Density-matrix bounds for AlO₂⁻ as O1–Al–O2 bends, (8e, 6o)

The model geometry is linear, with these bond lengths in Å: each Al–O 1.63. From there the angle O1–Al–O2 is set to θ = 90°, 105°, 120°, 135°, 150°, 165° and 180°. At each point H is the Coulomb Hamiltonian of 8 electrons in the 6 natural orbitals of a ¹A₁ CASSCF/cc-pVDZ solution, with 11 inner orbitals (6 a₁, 1 b₁, 4 b₂) kept full. This finite model is defined by its integrals in double precision, and its lower bounds say nothing about the continuum.

Orbitals at 165° (C2v labels; main atomic weights):
1 (b₁): π(Al–O); O 2p 74%, Al 3p 26%
2 (a₁): σ(Al–O); O 2p 70%, Al 3s 19%
3 (a₂): nonbonding π; O 2p 98%
4 (b₂): σ(Al–O); O 2p 93%
5 (a₁): σ*(Al–O); Al 3s 40%, O 2p 29%
6 (b₁): π*(Al–O); Al 3p 69%, O 2p 25%

E(θ) is H's lowest singlet eigenvalue, in millihartree (mEh) from −391.644 hartree. The correlation energy will mean its depth below the restricted Hartree–Fock solution of H that is reached from Φ, the closed-shell determinant of these orbitals with most weight in that state. How do the lower bounds hold up along this path, and do MP2 or coupled cluster fall below them?

Energy bounds are rounded outwards (lower ones down, upper ones up), and MP2, CCSD and CCSD(T) energies towards E. The bounds' gaps, and the percentages that follow, come from the printed numbers.

⟨H⟩ is linear in the one- and two-electron density matrices (the moments), so its minimum under conditions that every state obeys is a lower bound, here certified in interval arithmetic. The minimizing moments are called the optimum. With annihilators a, occupations n = a†a and their total N, ⟨B†B⟩ ≥ 0 for any linear combination B of monomials aa (D), a†a† (Q) or a†a (G). For aaa (T1) or a†aa (T2), the three-electron terms cancel in ⟨B†B + BB†⟩ ≥ 0. The moments are spin-invariant, and obey the sum rules ⟨X(N − 8)⟩ = ⟨XS_z⟩ = 0 for X = 1 or a†a.

Full CI gives the trial state Ψ (¹A₁), which is numerically exact, so the gaps below are the lower bounds' own slack.
θ | natural occupations | weight of Φ | correlation energy | E ≤
90° | 2.00 1.99 1.92 1.34 0.66 0.08 | 0.64 | 200 | 29.541
105° | 1.96 1.92 1.92 1.78 0.29 0.12 | 0.81 | 117 | 3.795
120° | 1.97 1.94 1.94 1.87 0.19 0.10 | 0.87 | 95.4 | −24.421
135° | 1.97 1.96 1.95 1.92 0.13 0.08 | 0.90 | 79.6 | −44.087
150° | 1.98 1.97 1.96 1.94 0.09 0.06 | 0.93 | 68.1 | −57.225
165° | 1.98 1.98 1.96 1.96 0.06 0.05 | 0.94 | 60.3 | −64.065
180° | 1.98 1.98 1.97 1.97 0.05 0.05 | 0.95 | 55.6 | −64.625

Lower bounds, with each gap as a share of the correlation energy:
θ | DQ | DQG | DQG+T1 | DQG+T1+T2
90° | −97.3 (63%) | 24.36 (2.6%) | 27.09 (1.2%) | 29.287 (0.13%)
105° | −218 (190%) | −3.97 (6.6%) | −2.77 (5.6%) | 3.232 (0.48%)
120° | −220.4 (205%) | −30.48 (6.4%) | −29.57 (5.4%) | −24.734 (0.33%)
135° | −210.3 (209%) | −48.78 (5.9%) | −48.11 (5.1%) | −44.282 (0.24%)
150° | −196.3 (204%) | −60.88 (5.4%) | −60.37 (4.6%) | −57.359 (0.20%)
165° | −183.1 (197%) | −67.07 (5.0%) | −66.65 (4.3%) | −64.164 (0.16%)
180° | −175.1 (199%) | −67.44 (5.1%) | −67.06 (4.4%) | −64.708 (0.15%)
mean seconds | 0.04 | 0.06 | 0.1 | 0.3

Next is the DQG optimum, uncertified. An eigenvalue is the least value of a condition's mean square over B with coefficients of norm 1 (– if above −10⁻⁵).
θ | DQG gap | largest difference from Ψ's occupations | T1 eigenvalue | T2 eigenvalue | gap closed by T1
90° | 5.181 | 0.054 | −0.021 | −0.044 | 53%
105° | 7.765 | 0.033 | −0.013 | −0.031 | 15%
120° | 6.059 | 0.027 | −0.010 | −0.024 | 15%
135° | 4.693 | 0.020 | −0.0086 | −0.017 | 14%
150° | 3.655 | 0.014 | −0.0065 | −0.012 | 14%
165° | 3.005 | 0.0086 | −0.0050 | −0.0083 | 14%
180° | 2.815 | 0.0069 | −0.0045 | −0.0069 | 13%

At 90°, Ψ has the leading weights |222200⟩ 0.639, |222020⟩ 0.314, |220202⟩ 0.024 (digits are occupations of that point's natural orbitals, in order). The DQG optimum violates T2, for example on orbitals 3 [on Al], 5 [nonbonding] and 6 [Al 3pπ]. For B = a†₅↓a₆↑a₃↑ (braces are anticommutators), {B†, B} = n₃↑(1−n₅↓)n₆↑ + (1−n₃↑)n₅↓(1−n₆↑) = n₅↓ − n₃↑n₅↓ + n₃↑n₆↑ − n₅↓n₆↑ has the mean 0.002 in Ψ, but −0.019 in that optimum. Alone, this inequality, the better of two tried, gives E ≥ 25.58, closing 24% of the gap.

At 105°, where the DQG gap is largest in mEh, Ψ has the leading weights |222200⟩ 0.810, |222020⟩ 0.069, |212111⟩ 0.042. The DQG optimum violates T2, for example on orbitals 2 [nonbonding π] and 6 [π*(Al–O)]. For B = a†₆↓a₆↑a₂↑, {B†, B} = n₂↑n₆↑(1−n₆↓) + (1−n₂↑)(1−n₆↑)n₆↓ = n₆↓ + n₂↑n₆↑ − n₂↑n₆↓ − n₆↑n₆↓ has the mean 0.013 in Ψ, but −0.005 in that optimum. Alone, this inequality gives E ≥ −3.81, closing 2.1% of the gap.

That optimum also violates T1, for example on orbitals 1 [π(Al–O)], 2 [nonbonding π], 3 [in-plane π(Al–O)], 4, 5 [mixed] and 6 [π*(Al–O)]. Take B₁ = a₄↑a₃↑a₂↓, B₂ = a₅↑a₃↑a₁↓, B₃ = a₆↑a₅↑a₃↓ and B₄ = a₆↓a₅↑a₃↑, with {B₁†, B₃} = 0.
rounded mean of | Ψ | DQG
{B₁†, B₁} = n₂↓n₃↑n₄↑ + (1−n₂↓)(1−n₃↑)(1−n₄↑) = 1 − n₂↓ − n₃↑ − n₄↑ + n₂↓n₃↑ + n₂↓n₄↑ + n₃↑n₄↑ | 0.83678 | 0.82572
{B₂†, B₂} = n₁↓n₃↑n₅↑ + (1−n₁↓)(1−n₃↑)(1−n₅↑) | 0.10465 | 0.11237
{B₃†, B₃} = n₃↓n₅↑n₆↑ + (1−n₃↓)(1−n₅↑)(1−n₆↑) | 0.02457 | 0.01856
{B₄†, B₄} = n₃↑n₅↑n₆↓ + (1−n₃↑)(1−n₅↑)(1−n₆↓) | 0.02113 | 0.01466
{B₁†, B₂} = [n₃↑ + (1−n₃↑)]a†₂↓a†₄↑a₅↑a₁↓ = a†₂↓a†₄↑a₅↑a₁↓ | −0.00720 | −0.00683
{B₁†, B₄} = −[n₃↑ + (1−n₃↑)]a†₂↓a†₄↑a₆↓a₅↑ = −a†₂↓a†₄↑a₆↓a₅↑ | 0.09127 | 0.08947
{B₂†, B₃} = −[n₅↑ + (1−n₅↑)]a†₁↓a†₃↑a₆↑a₃↓ = −a†₁↓a†₃↑a₆↑a₃↓ | 0.00005 | 0.00413
{B₂†, B₄} = [n₃↑n₅↑ − (1−n₃↑)(1−n₅↑)]a†₁↓a₆↓ = −(1 − n₃↑ − n₅↑)a†₁↓a₆↓ | −0.01819 | −0.01674
{B₃†, B₄} = [n₅↑ + (1−n₅↑)]a†₃↓a†₆↑a₆↓a₃↑ = a†₃↓a†₆↑a₆↓a₃↑ | 0.00400 | 0.00736
For B = B₁ − B₂ + 4B₃ − 9B₄, the last column gives ⟨B†B + BB†⟩ = 0.82572 + 0.11237 + 16×0.01856 + 81×0.01466 + 2×0.00683 − 18×0.08947 − 8×0.00413 − 18×0.01674 − 72×0.00736 = −0.03857, against 0.80180 in Ψ. Alone, this 4×4 block gains next to nothing.

At 165°, Ψ has the leading weights |222200⟩ 0.945, |221111⟩ 0.019, |222020⟩ 0.0081. The DQG optimum violates T2, for example on orbitals 2 [σ(Al–O)], 3 [nonbonding π], 4 [σ(Al–O)], 5 [σ*(Al–O)] and 6 [π*(Al–O)]. Take B₁ = a†₆↓a₄↑a₂↑ and B₂ = a†₃↓a₅↑a₂↑.
rounded mean of | Ψ | DQG
{B₁†, B₁} = n₂↑n₄↑(1−n₆↓) + (1−n₂↑)(1−n₄↑)n₆↓ = n₆↓ + n₂↑n₄↑ − n₂↑n₆↓ − n₄↑n₆↓ | 0.9523 | 0.9497
{B₂†, B₂} = n₂↑(1−n₃↓)n₅↑ + (1−n₂↑)n₃↓(1−n₅↑) | 0.0063 | 0.0034
{B₁†, B₂} = [n₂↑ + (1−n₂↑)]a†₃↓a†₄↑a₆↓a₅↑ = a†₃↓a†₄↑a₆↓a₅↑ | 0.0691 | 0.0698
In the last column the cross term's size exceeds the Cauchy–Schwarz limit √(0.9497×0.0034) = 0.0568. For B = B₁ − 10B₂, ⟨B†B + BB†⟩ = 0.9497 + 100×0.0034 − 20×0.0698 = −0.1063, against 0.2003 in Ψ. Alone, this 2×2 block gives E ≥ −67.04, closing 1.0% of the gap.

That optimum also violates T1, for example on orbitals 2 [σ(Al–O)], 3 [nonbonding π], 4 [σ(Al–O)], 5 [σ*(Al–O)] and 6 [π*(Al–O)]. Take B₁ = a₄↑a₃↓a₂↑, B₂ = a₆↑a₅↑a₂↓ and B₃ = a₆↓a₅↑a₂↑, with {B₁†, B₂} = 0.
rounded mean of | Ψ | DQG
{B₁†, B₁} = n₂↑n₃↓n₄↑ + (1−n₂↑)(1−n₃↓)(1−n₄↑) = 1 − n₂↑ − n₃↓ − n₄↑ + n₂↑n₃↓ + n₂↑n₄↑ + n₃↓n₄↑ | 0.95767 | 0.95517
{B₂†, B₂} = n₂↓n₅↑n₆↑ + (1−n₂↓)(1−n₅↑)(1−n₆↑) | 0.00852 | 0.00696
{B₃†, B₃} = n₂↑n₅↑n₆↓ + (1−n₂↑)(1−n₅↑)(1−n₆↓) | 0.00717 | 0.00538
{B₁†, B₃} = [n₂↑ + (1−n₂↑)]a†₃↓a†₄↑a₆↓a₅↑ = a†₃↓a†₄↑a₆↓a₅↑ | 0.06911 | 0.06983
{B₂†, B₃} = [n₅↑ + (1−n₅↑)]a†₂↓a†₆↑a₆↓a₂↑ = a†₂↓a†₆↑a₆↓a₂↑ | 0.00120 | 0.00230
For B = B₁ + 4B₂ − 12B₃, the last column gives ⟨B†B + BB†⟩ = 0.95517 + 16×0.00696 + 144×0.00538 − 24×0.06983 − 96×0.00230 = −0.05547, against 0.35263 in Ψ. Alone, this 3×3 block gains next to nothing.

MP2, CCSD (iterated from the CISD amplitudes) and CCSD(T) are floating-point values for the same H, on the restricted Hartree–Fock solution that Φ relaxes to.
θ | HOMO–LUMO gap (hartree) | MP2 | CCSD | CCSD(T)
90° | 0.19 | 110.7 | 30.12 | 29.86
105° | 0.35 | 32.7 | 28.1 | 8.7
120° | 0.41 | −3.9 | −6.6 | −21.4
135° | 0.47 | −28.8 | −31.3 | −42.23
150° | 0.54 | −45.5 | −48.2 | −56.07
165° | 0.61 | −54.5 | −57.4 | −63.29
180° | 0.68 | −56.0 | −59.5 | −64.01
All the values shown lie above the upper bounds, and so above E.

One point's lower bound and another's upper bound enclose E(90°) − E(180°), which the trial energies put at 94.166.
conditions | at least | at most | width over that
DQG | 24.36 − (−64.625) = 88.985 | 29.541 − (−67.44) = 96.981 | 8.5%
DQG+T1 | 27.09 − (−64.625) = 91.715 | 29.541 − (−67.06) = 96.601 | 5.2%
DQG+T1+T2 | 29.287 − (−64.625) = 93.912 | 29.541 − (−64.708) = 94.249 | 0.36%
DQG+T1+T2 proves that 180° is the lowest of these points in this orbital space, whereas DQG+T1 cannot rule out 165°.